The 5dπ level of FB¹³⁺ at R = 5 bohr

An electron in ℝ³ has H = −½Δ − 9/r_A − 5/r_B in atomic units, with A and B fixed 5 apart. In ξ = (r_A+r_B)/5 and η = (r_B−r_A)/5, 5dπ has axial angular momentum m = 1, 2 nodes in ξ and one node in η. We enclose the 5dπ eigenvalue E.

Bounds are rounded outwards (lower ones down, upper ones up). Gaps and percentages come from the printed numbers, unless stated otherwise.

At R = 0 the level is the 5d state of charge 14, at −98/25. 4pπ and 5dπ never cross, so at large R they end at −81/32 (n = 4 on A) and −81/50 (n = 5 on A), 5dπ with parabolic numbers n₁ = 2, n₂ = 1.

With E = −(2/25)p², 2r_Ar_B(H−E) splits into
X = −∂(ξ²−1)∂ + 1/(ξ²−1) + p²(ξ²−1) − 70ξ on ξ > 1 and Y = −∂(1−η²)∂ + 1/(1−η²) + p²(1−η²) − 20η on |η| < 1.
Let α be X's third eigenvalue, and β Y's second. Both grow with p, and they cancel at the p of 5dπ. So any p and λ with α ≥ λ ≥ −β prove E ≥ −(2/25)p², and the reverse inequalities prove the reverse.

For a lower bound take p = 5.55 and λ = −23, and put ν = 70/2p = 700/111 and x = 11.1(ξ−1). Expand in Laguerre functions, f = √x e^(−x/2) Σ cₖLₖ⁽¹⁾(x), whose squared norms go as the binomials C(k+1,1). X is the diagonal 22.2(k+1) − ν(ν−1) − 70, plus D†D with D = x d/dx + x/2 − 589/111, minus 5.55/(x+22.2). D†D is a sum of squares that link neighbouring k. The last term is −1/4 plus more squares, since f²x/(x+22.2) is the minimum of (f−d)² + xd²/22.2 over a second series d with coefficients dₖ. Dropping the squares that reach k ≥ 5 can only lower X + 23. It leaves a diagonal tail ≥ 52.4 and this form, exact in the proof and rounded here:
−58.51c₀² − 72.63c₁² − 42.34c₂² + 32.35c₃² + 151.4c₄² + (4.806c₀ + 2c₁)² + 2(3.806c₁ + 3c₂)² + 3(2.806c₂ + 4c₃)² + 4(1.806c₃ + 5c₄)² + 0.25(c₀ − d₀)² + 0.5(c₁ − d₁)² + 0.75(c₂ − d₂)² + (c₃ − d₃)² + 1.25(c₄ − d₄)² + 0.02252(d₀ − d₁)² + 0.06757(d₁ − d₂)² + 0.1351(d₂ − d₃)² + 0.2252(d₃ − d₄)².
Gaussian elimination, here and below on the exact form, gives the pivots 0.273 (d₀), −35.4 (c₀), 0.588 (d₁), −37.0 (c₁), 0.945 (d₂), 13.5 (c₂), 1.34 (d₃), 9.94 (c₃), 1.44 (d₄), 121 (c₄). Each negative one counts an eigenvalue under λ, and with 2 negative pivots, α ≥ −23.

On series Σ (2l+1)uₗPₗ⁽¹⁾(η) of associated Legendre functions, Y − 23 has the form Σ C(l+1,2)[(2l+1)(l²+l−43)uₗ² + 20(l+2)(uₗ−uₗ₊₁)² + 30.8025(l+2)(l+3)(uₗ−uₗ₊₂)²/(2l+3)]. Dropping the squares that reach l ≥ 10 leaves a tail ≥ 67 and this symmetric 9×9 band matrix:
l | diagonal | to l+1 | to l+2 | pivot
1 | 10.93 | −60 | −73.93 | 10.9
2 | 9.021 | −240 | −264.0 | −320
3 | 228.0 | −600 | −616.1 | 1030
4 | 1170 | −1200 | −1176 | 1383
5 | 3761 | −2100 | −1990 | 2280
6 | 9468 | −3360 | −3105 | 4103
7 | 20416 | −5040 | −4566 | 9569
8 | 33093 | −7200 | – | 20978
9 | 51951 | – | – | 43121
With one negative pivot, β ≥ 23 and E ≥ −(2/25)(5.55)² ≥ −2.465.

For an upper bound keep every square, but set the coefficients with k ≥ 5 or l ≥ 10 to zero, which can only raise α and β. At p = 5.5, λ = −23.5 and ν = 70/11, X + 23.5 gives
−58.88c₀² − 73.76c₁² − 44.65c₂² + 28.47c₃² + 145.6c₄² + (4.864c₀ + 2c₁)² + 2(3.864c₁ + 3c₂)² + 3(2.864c₂ + 4c₃)² + 4(1.864c₃ + 5c₄)² + 5(0.8636c₄)² + 0.25(c₀ − d₀)² + 0.5(c₁ − d₁)² + 0.75(c₂ − d₂)² + (c₃ − d₃)² + 1.25(c₄ − d₄)² + 0.02273(d₀ − d₁)² + 0.06818(d₁ − d₂)² + 0.1364(d₂ − d₃)² + 0.2273(d₃ − d₄)² + 0.3409d₄²,
with pivots 0.273 (d₀), −35.2 (c₀), 0.589 (d₁), −37.2 (c₁), 0.947 (d₂), 12.5 (c₂), 1.34 (d₃), −3.35 (c₃), 1.78 (d₄), 662 (c₄), so α < −23.5. Y − 23.5 gives Σ C(l+1,2)[(2l+1)(l²+l−43.5)uₗ² + 20(l+2)(uₗ−uₗ₊₁)² + 30.25(l+2)(l+3)(uₗ−uₗ₊₂)²/(2l+3)]:
l | diagonal | to l+1 | to l+2 | pivot
1 | 8.1 | −60 | −72.6 | 8.10
2 | −3.214 | −240 | −259.3 | −448
3 | 194.6 | −600 | −605 | 895
4 | 1099 | −1200 | −1155 | 1224
5 | 3632 | −2100 | −1955 | 1841
6 | 9255 | −3360 | −3049 | 2152
7 | 20089 | −5040 | −4484 | −4067
8 | 39036 | −7200 | – | 88633
9 | 69898 | – | – | 73902
With 2 negative pivots, β < 23.5 and E < −2.420.

Keeping N Laguerre and L Legendre terms, and tuning p, gives these bounds on E. The spreads are the distances between the two bounds on α, and on β, at the true p.
N | L | α spread | β spread | lower | upper | gap/(−E) | time
0 | 0 | – | – | −5.37 | none | – | 7 ms
4 | 3 | 0.5 | 33 | −3.75 | −2.13 | 66% | 9 ms
4 | 5 | 0.5 | 9 | −2.69 | −2.34 | 14% | 8 ms
4 | 7 | 0.5 | 2 | −2.521 | −2.427 | 3.9% | 8 ms
5 | 9 | 0.003 | 0.06 | −2.4433 | −2.4411 | 0.090% | 9 ms
5 | 11 | 0.003 | 0.0006 | −2.44147 | −2.44135 | 0.0049% | 9 ms
6 | 13 | 3×10⁻⁷ | 3×10⁻⁶ | −2.44138891 | −2.44138880 | 4.5×10⁻⁶% | 9 ms
The first row, with no squares, solves 12p + 35/p − 1225/p² = 84.25. With long cuts but one whole group of squares omitted, the bound is −3.54 without p²(1−η²) (45% too low), −3.48 without 20(1−η) (43% too low), −2.88 without D†D (18% too low) and −2.4432 without the differences of the dₖ (0.074% too low).

Uncertified, the eigenfunctions of X and Y for 5dπ have ⟨ξ⟩ = 1.584, ⟨ξ²⟩ = 2.739, ⟨η⟩ = 0.578 and ⟨η²⟩ = 0.411. So ⟨1/r_A⟩ = (2/5)(1.584 + 0.578)/(2.739 − 0.411) = 0.371, ⟨1/r_B⟩ = (2/5)(1.584 − 0.578)/(2.739 − 0.411) = 0.173. Their unrounded values give ⟨−½Δ⟩ = 1.77 and, by the virial theorem, dE/dR = 0.14.

Changing the number of ξ nodes from 2, cuts that reach a gap of 0.01% before rounding give:
level | ξ, η nodes | p | N | L | E
3dπ | 0, 1 | 8.4 | 3 | 13 | [−5.5993, −5.5991]
4dπ | 1, 1 | 6.6 | 4 | 11 | [−3.4999, −3.4995]
5dπ | 2, 1 | 5.5 | 5 | 11 | [−2.4415, −2.4413]
6dπ | 3, 1 | 4.8 | 7 | 10 | [−1.8131, −1.8129]
7dπ | 4, 1 | 4.2 | 8 | 9 | [−1.4031, −1.4029]
Written as −196/(2(n−δ)²), their midpoints have the quantum defects δ ≈ −1.184, −1.292, −1.336, −1.352 and −1.358.